A one-dimensional cluster A₂B₂ with contact forces

The real line holds two bosons A of mass 9 and two bosons B of mass 1. H = Σpᵢ²/2mᵢ + Σgᵢⱼδ(xᵢ − xⱼ) over six pairs (ħ = 1), where g(AA) = −1, g(AB) = −2 and g(BB) = −3. Is A₂B₂ stable, and where is the bottom E of its spectrum?

Decimal bounds, including those on the margin of stability, are rounded outwards (lower ones down, upper ones up). Percentages come from the printed bounds.

A pair of reduced mass μ has the cusp exp(−κ|x|), with κ = −μg: κ(AA) = 1 × 9/2 = 9/2, κ(AB) = 2 × 9/10 = 9/5 and κ(BB) = 3 × 1/2 = 3/2. So A₂ is bound at −½ × 9/2 × 1 = −9/4, AB is bound at −½ × 9/5 × 2 = −9/5 and B₂ is bound at −½ × 3/2 × 3 = −9/4.

Hall–Post: the internal kinetic energy is the sum of the pairs' relative ones with weights (mᵢ + mⱼ)/20, and each weight divides that pair's energy. That gives E ≥ −(9/4)/(9/10) − 4 × (9/5)/(1/2) − (9/4)/(1/10) = −197/5 = −39.4000.

Barta: E is at least the least Hψ/ψ of any positive ψ. The product ψ of the six cusps cancels every δ, and decays in each gap at the rate a = Σκ of the pairs spanning it. With vᵢ = −∂ᵢ ln ψ/mᵢ, the four orderings up to reflection have
ordering | a | v | Hψ/ψ = −Σ½mv² | probability
AABB | 81/10, 36/5, 51/10 | −9/10, 1/10, 21/10, 51/10 | −729/200 − 9/200 − 441/200 − 2601/200 = −189/10 | 0.3873
ABAB | 81/10, 48/5, 51/10 | −9/10, −3/2, 1/2, 51/10 | −729/200 − 9/8 − 9/8 − 2601/200 = −189/10 | 0.2905
ABBA | 81/10, 48/5, 81/10 | −9/10, −3/2, 3/2, 9/10 | −729/200 − 9/8 − 9/8 − 729/200 = −477/50 | 0.0915
BAAB | 51/10, 48/5, 51/10 | −51/10, −1/2, 1/2, 51/10 | −2601/200 − 9/8 − 9/8 − 2601/200 = −1413/50 | 0.2307
The least value, in BAAB, proves E ≥ −1413/50 = −28.2600. The probabilities go as 1/Πa, halved for ABBA and BAAB with no separate mirror image, and averaging with their unrounded values gives E ≤ −79803/3950 ≤ −20.2032.

The v need not be a gradient. Squaring ∂ᵢ + mᵢvᵢ proves E ≥ −max Σ½mv² whenever the separation speeds of two neighbours, before and after their exchange, add up to at least −2g: 2 for AA, 4 for AB and 6 for BB. The optimum rounds to this, with v reversed and negated in mirror images.
ordering | v | Σ½mv²
AABB | −0.93, 0.07, 2.33, 5.33 | 20.833
ABAB | −1.18, −0.99, 0.75, 4.81 | 20.85515
ABBA | −1.44, −1.5, 1.5, 1.44 | 20.9124
BAAB | −4.31, −0.5, 0.5, 4.31 | 20.8261
In AABB, for instance, AA has 2 × 1 = 2, AB has 2.26 + 1.74 = 4 with ABAB and BB has 2 × 3 = 6. Hence E ≥ −20.9124.

For an upper bound, let the rate in a gap depend freely on the two groups that it separates: a = 9.2 for A–AB₂, 4.8 for B–A₂B, 7.3 for A₂–B₂ and 10.3 for AB–AB.
ordering | probability, rounded to sum to 1 | v | Σ½mv² | contacts Σga
AABB | 0.3887 | −46/45, 19/90, 2.5, 4.8 | 19.55 | −9.2 − 14.6 − 14.4 = −38.2
ABAB | 0.2755 | −46/45, −1.1, 11/18, 4.8 | 18.51 | −18.4 − 20.6 − 9.6 = −48.6
ABBA | 0.0718 | −46/45, −1.1, 1.1, 46/45 | 10.61 | −18.4 − 30.9 − 18.4 = −67.7
BAAB | 0.2640 | −4.8, −11/18, 11/18, 4.8 | 26.40 | −9.6 − 10.3 − 9.6 = −29.5
The unrounded entries give E ≤ −20.4595, and sums of 3, 8 and 24 such functions, with identical particles told apart and then symmetrized, give −20.4958, −20.5753 and −20.5962 (1.3 s).

Against E ≤ −20.5962, relative gaps are 91% for Hall–Post, 37% for Barta and 1.2% for the unrounded v, whose bound is −20.8402 (10 ms). Uncertified, the optimum's multipliers (and the trial state) give probability 0.385 (0.384) to AABB, 0.313 (0.282) to BAAB and 0.255 (0.270) to ABAB, the trial state's three likeliest orderings, while ⟨δ⟩ is 5.96 (6.20) for AA, 3.44 (3.37) for AB and 2.74 (2.67) for BB.

The same bound on the fragments gives thresholds of at least −8.2037 for B + A₂B, at least −8.0507 for A + AB₂, −9/2 for A₂ + B₂ and −18/5 for AB + AB. So A₂B₂ is stable, by at least 12.3925, or about 60% of |E|.